Weighted clusters for the spin-1 bilinear-biquadratic model on the pendant-spin PtS net, J = (−1, −1, −1), b = 4

Spins 1 sit on the infinite PtS net with one extra site hanging from every site. Its 3D cell has eight sites (A1, A2, B1, B2, C1, C2, D1, D2), and B1(0,1,0) is B1 shifted by (0,1,0) cells. Each cell's twelve bonds form three symmetry classes:
class 1, J₁ = −1: A1–B1, A1–B1(0,1,0), A1–B2, A1–B2(0,1,0), A2–B1, A2–B1(1,0,0), A2–B2(0,0,−1), A2–B2(1,0,−1) (making a connected net)
class 2, J₂ = −1: A1–C2, A2–C1 (to the pendant sites, making dimers)
class 3, J₃ = −1: B1–D1, B2–D2 (to the pendant sites, making dimers)
H = Σ J [Sᵢ·Sⱼ + b (Sᵢ·Sⱼ)²] counts each bond once, with b = 4 and ħ = 1. Bound the ground-state energy per site, e.

Bounds are rounded outwards (lower ones down, upper ones up), and a tiny safety margin can shift even round values. Unless stated otherwise, gaps and percentages come from the printed numbers.

Let c₁, c₂, c₃ be the means of ⟨S·S⟩ over each class and q₁, q₂, q₃ those of ⟨(S·S)²⟩ over each class. Then e = −c₁ − 0.25 c₂ − 0.25 c₃ − 4q₁ − q₂ − q₃. One bond has S·S = −2, −1, 1 at total spin 0, 1, 2, with levels −14, −3, −5. Term by term, e ≥ −(3/2) × 14 = −21.0000.

Any state bounds e from above. These repeat a unit along the given cell vectors, perhaps with commuting or disjoint gates on top, so that interval arithmetic can evaluate them on the infinite lattice.
optimized unit | repeated by | e ≤
eight unentangled spins | (1,0,0) (0,1,0) (0,0,1) | −12 + 10⁻⁶
two 8-site clusters | (1,1,0) (1,−1,0) (0,0,1) | −12.9644
three 8-site clusters joined by four 3-site gates | (1,1,−1) (1,−1,0) (0,1,1) | −13.0865

For Anderson's cluster bound, spread one cell's total couplings, −8 for c₁, −2 for c₂, −2 for c₃, −32 for q₁, −8 for q₂ and −8 for q₃, over the matching terms in a cluster, to make an operator W. Averaged over its symmetry copies, ⟨W⟩ = 8e in the ground state, so e ≥ λ/8 for its lowest eigenvalue λ. The weights can be tuned, and other terms added with weights that cancel over equivalent places, since neither changes that average. These are five of 21 clusters tried with tuned weights, each the best trade-off of bound and simplicity in its size range, except IV, picked as a weaker contrast:
I, a class-1 bond with three of its eight neighbours: A1, B1, B2, C2, D1
II, a class-1 bond with four of its eight neighbours: A1, B1, B2, C2, D1, B1(0,1,0)
III, a class-1 bond with six of its eight neighbours: A1, B1, C2, D1, A1(0,−1,0), B1(0,1,0), A2, A2(−1,0,0)
IV, a class-1 square with four of its twelve neighbours: A1, B1, A1(0,−1,0), B2, D1, D2, C2, C2(0,−1,0)
V, a class-1 square with six of its twelve neighbours: A1, B1, A1(0,−1,0), B2, D1, D2, C2, C2(0,−1,0), A2, A2(−1,0,0)

The table has certified lower bounds on e, with the number of free weights in brackets. The gap is from a row's best bound to the best trial state's energy, relative to 5.0865, that state's depth below the infinite-temperature energy −8.
cluster | sites | bonds by class | equal weights | tuned weights | added pair terms | added four-site terms | gap | seconds
I | 5 | 2+1+1 | −15.3290 | −15.0962 (2) | −15.0357 (4) | −15.0357 (5) | 38% | 0.1
II | 6 | 3+1+1 | −14.7752 | −14.4166 (4) | −14.3267 (8) | −14.3262 (11) | 24% | 0.3
III | 8 | 5+1+1 | −14.2383 | −13.9371 (6) | −13.8105 (16) | −13.8086 (34) | 14% | 3
IV | 8 | 4+2+2 | −14.3709 | none free | none free | none free | 25% | 0.1
V | 10 | 6+2+2 | −14.1327 | −13.8159 (6) | −13.7125 (18) | not run | 12% | 13
On V, tuned weights close 30% of the gap from −14.1327 and added pair terms 9.9%.

Number the sites of V from 1 to 10. Each row's terms share its weight evenly.
for | terms | equal weight | mean in a ground state of that W | tuned weight
c₁ | 1–2, 2–3 | −8/3 | −0.299 | −10.5
c₁ | 1–4, 3–4 | −8/3 | −0.507 | −1.4
c₁ | 2–9, 2–10 | −8/3 | −0.662 | 3.9
c₂ | 1–7, 3–8 | −2 | −1.384 | −2
c₃ | 2–5 | −1 | −0.349 | −2.2
c₃ | 4–6 | −1 | −1.308 | 0.2
q₁ | 1–2, 2–3 | −32/3 | 1.967 | −21.5
q₁ | 1–4, 3–4 | −32/3 | 2.204 | −5.9
q₁ | 2–9, 2–10 | −32/3 | 2.629 | −4.6
q₂ | 1–7, 3–8 | −8 | 3.330 | −8
q₃ | 2–5 | −4 | 2.325 | −7.3
q₃ | 4–6 | −4 | 3.231 | −0.7
Equal weights let q₁ be 1.967 on 1–2 but 2.629 on the equivalent 2–9. Tuning gives these two terms the weights −11 and −2.3, and both means become 2.268 in a mixture of the tuned W's lowest states. For total Sᶻ = 0, 1, 2, 3, 4, W's lowest levels are −110.5373, −110.5373, −110.5373, −108.7882, −108.7882, and no other sector goes below the least of them. With these rounded weights, interval Cholesky factorization proves W ≥ −110.5373, so e ≥ −13.8172. The table's −13.8159 comes from a separate certificate, with the weights tuned to seven decimals.

That optimum still tells apart operators that the lattice makes equivalent. Added terms equalize the sets (a), (b) and (c) in turn, each the best of up to four tried, using five of the twelve further free weights.
set | added terms | mean just before its turn | weight
(a) | (S·S)² on 2–6 | 1.705 | −0.2
(a) | (S·S)² on 4–5 | 2.095 | 0.2
(b) | (S·S)² on 1–5, 3–5 | 1.919 | 1.7
(b) | (S·S)² on 1–6, 3–6 | 1.786 | −5.9
(b) | (S·S)² on 5–9, 5–10 | 1.987 | 4.2
(c) | S·S on 1–5, 3–5 | 0.022 | 0.9
(c) | S·S on 1–6, 3–6 | −0.022 | −4.2
(c) | S·S on 5–9, 5–10 | 0.094 | 3.3
The twelve earlier weights are now −9.5, −0.3, 1.8, −2, −3.8, 1.8, −20.9, −3.7, −7.4, −8, −9.1, 1.1. With this rounding, W ≥ −109.9739, so e ≥ −13.7468, a gain of 0.0704. With unrounded weights, the three steps bring 36%, 26% and 38% of the gain. The table's −13.7125 comes from a separate certificate, with all 18 free weights tuned to seven decimals.

The best lower bound is the table's entry for V with added pair terms, whose certificate isn't printed. So −13.7125 ≤ e ≤ −13.0865, which is 1.0865 to 1.7125 below the unentangled state's −12.
uncertified mean | optimum of cluster V | best trial state | difference × coefficient in e
c₁ | −0.4351 | −0.2436 | −0.1915
c₂ | −1.0125 | −0.9107 | −0.0255
c₃ | −0.7341 | −0.9083 | 0.0436
q₁ | 2.2439 | 2.0125 | 0.9256
q₂ | 2.9531 | 2.8688 | 0.0843
q₃ | 2.6555 | 2.8662 | −0.2107
The last column adds up to 0.6258, which differs from cluster V's gap of 0.6260 owing to rounding.

Retuning cluster III, without added terms, at other values of b gives these bounds, beside some of its uncertified means:
b | e ≥ | q₁ | q₂ | q₃
1 | −3.0001 | 1.67 | 1.67 | 1.67
2 | −6.5563 | 2.27 | 2.87 | 2.60
3 | −10.2254 | 2.26 | 3.07 | 2.68
5 | −17.6693 | 2.25 | 3.22 | 2.74
6 | −21.4127 | 2.25 | 3.25 | 2.75
8 | −28.9174 | 2.25 | 3.28 | 2.76
Used as a trial state at another b, the original ground state has energy e + (−q₁ − 0.25 q₂ − 0.25 q₃)(b − 4), which can't be below that row's bound. Since e ≤ −13.0865, b = 8 gives q₁ + 0.25 q₂ + 0.25 q₃ ≤ (−28.9174 + 13.0865)/(−4) ≤ 3.958 and b = 1 gives q₁ + 0.25 q₂ + 0.25 q₃ ≥ (−3.0001 + 13.0865)/3 ≥ 3.362.